Three electrons on a sphere

Three electrons move on a continuous sphere of radius R = 1 bohr. In units of R and ħ²/mR², and with angular momenta l, H = Σ½lᵢ² + ΣV over three pairs, with V = 1/r along the chord r. E is the lowest level of symmetry ⁴F°.

Bounds are rounded outwards (lower ones down, upper ones up). Gaps come from the printed numbers.

Shells l = 0, 1, 2, 3, … have energies 0, 1, 3, 6, … This symmetry first occurs in the configuration spd, and has 1, 1, 1, 1, 1, 2, 1, … multiplets at kinetic energies 4, 7, 8, 9, 11, 12, 13, … So r ≤ 2 gives E ≥ 4 + 3 × 0.5 = 5.5.

In Legendre polynomials 1/r = ΣPₖ and r = 4/3 − (4/5)P₁ − (4/21)P₂ − (4/45)P₃ − … By exchange symmetry and angular momentum J, that state and the first of some other symmetries have these numbers of pairs.
pair | J | ⟨1/r⟩ = ⟨P₀⟩ + ⟨P₁⟩ + … | ⟨r⟩ | ⁴F° | ⁴D° | ⁴P° | ²D°
sp, antisymmetric | 1 | 1 − 1/3 = 2/3 | 8/5 | 1 | 1 | 1 | 0
sd, antisymmetric | 2 | 1 + 0 − 1/5 = 4/5 | 48/35 | 1 | 1 | 1 | 0
p², antisymmetric | 1 | 1 + 0 − 1/5 = 4/5 | 48/35 | 0 | 0 | 0 | 3/2
p², symmetric | 2 | 1 + 0 + 1/25 = 26/25 | 232/175 | 0 | 0 | 0 | 3/2
pd, antisymmetric | 1 | 1 − 1/15 + 1/5 − 9/35 = 92/105 | 48/35 | 0 | 0 | 1 | 0
pd, antisymmetric | 2 | 1 + 1/5 − 1/5 − 3/35 = 32/35 | 128/105 | 0 | 1 | 0 | 0
pd, antisymmetric | 3 | 1 − 2/5 + 2/35 − 3/245 = 158/245 | 1208/735 | 1 | 0 | 0 | 0
For ⁴F°, first order is 4 + 1 × (0.6667 + 0.8000 + 0.6449), so E ≤ 6.112. Bazley's V ≥ Π(ΠV⁻¹Π)⁻¹Π, with Π projecting on this configuration, puts 1/⟨r⟩ for ⟨1/r⟩, giving 4 + 1 × (0.6250 + 0.7292 + 0.6084) ≈ 5.963. The untouched levels start at 7, so E ≥ 5.962.

Projecting V + c on all products under a kinetic cut leaves the others above cut − 3c. For example 1/(V + 12.9) ≈ 0.0723 − 0.00436P₁ − 0.00378P₂ − 0.00333P₃ − … Against Rayleigh–Ritz there, relative to the Coulomb shift 2.09:
cut | multiplets | c | lower | upper | gap | time
8 | 2 | 0.6 | 6.042 | 6.108 | 3.2% | 5 ms
12 | 5 | 1.9 | 6.077 | 6.091 | 0.67% | 10 ms
19 | 14 | 4.3 | 6.0840 | 6.0876 | 0.17% | 20 ms
28 | 32 | 7.3 | 6.0855 | 6.0870 | 0.072% | 60 ms
45 | 71 | 12.9 | 6.08625 | 6.08669 | 0.021% | 0.27 s
At the last cut c = 0 would give 6.08476. Altogether 6.08625 ≤ E ≤ 6.08669. In the trial state's main configurations, the projected (and trial) state has weight 0.995 (0.995) in spd, 0.003 (0.003) in p²f and 0.001 (0.001) in pd², and its pairs average P₁ ≈ −0.269 (−0.269), P₂ ≈ −0.049 (−0.049) and P₃ ≈ 0.004 (0.004).

The same method encloses those other symmetries' lowest levels.
symmetry | first in | first order | lowest level | against E
⁴D° | spd | 4 + 1 × (0.6667 + 0.8000 + 0.9143) ≈ 6.381 | [6.33378, 6.33475] | 0.24709 to 0.24850 above
⁴P° | spd | 4 + 1 × (0.6667 + 0.8000 + 0.8762) ≈ 6.343 | [6.3053, 6.3068] | 0.21861 to 0.22055 above
²D° | p³ | 3 + 1 × (1.2000 + 1.5600) ≈ 5.760 | [5.4036, 5.4110] | 0.67525 to 0.68309 below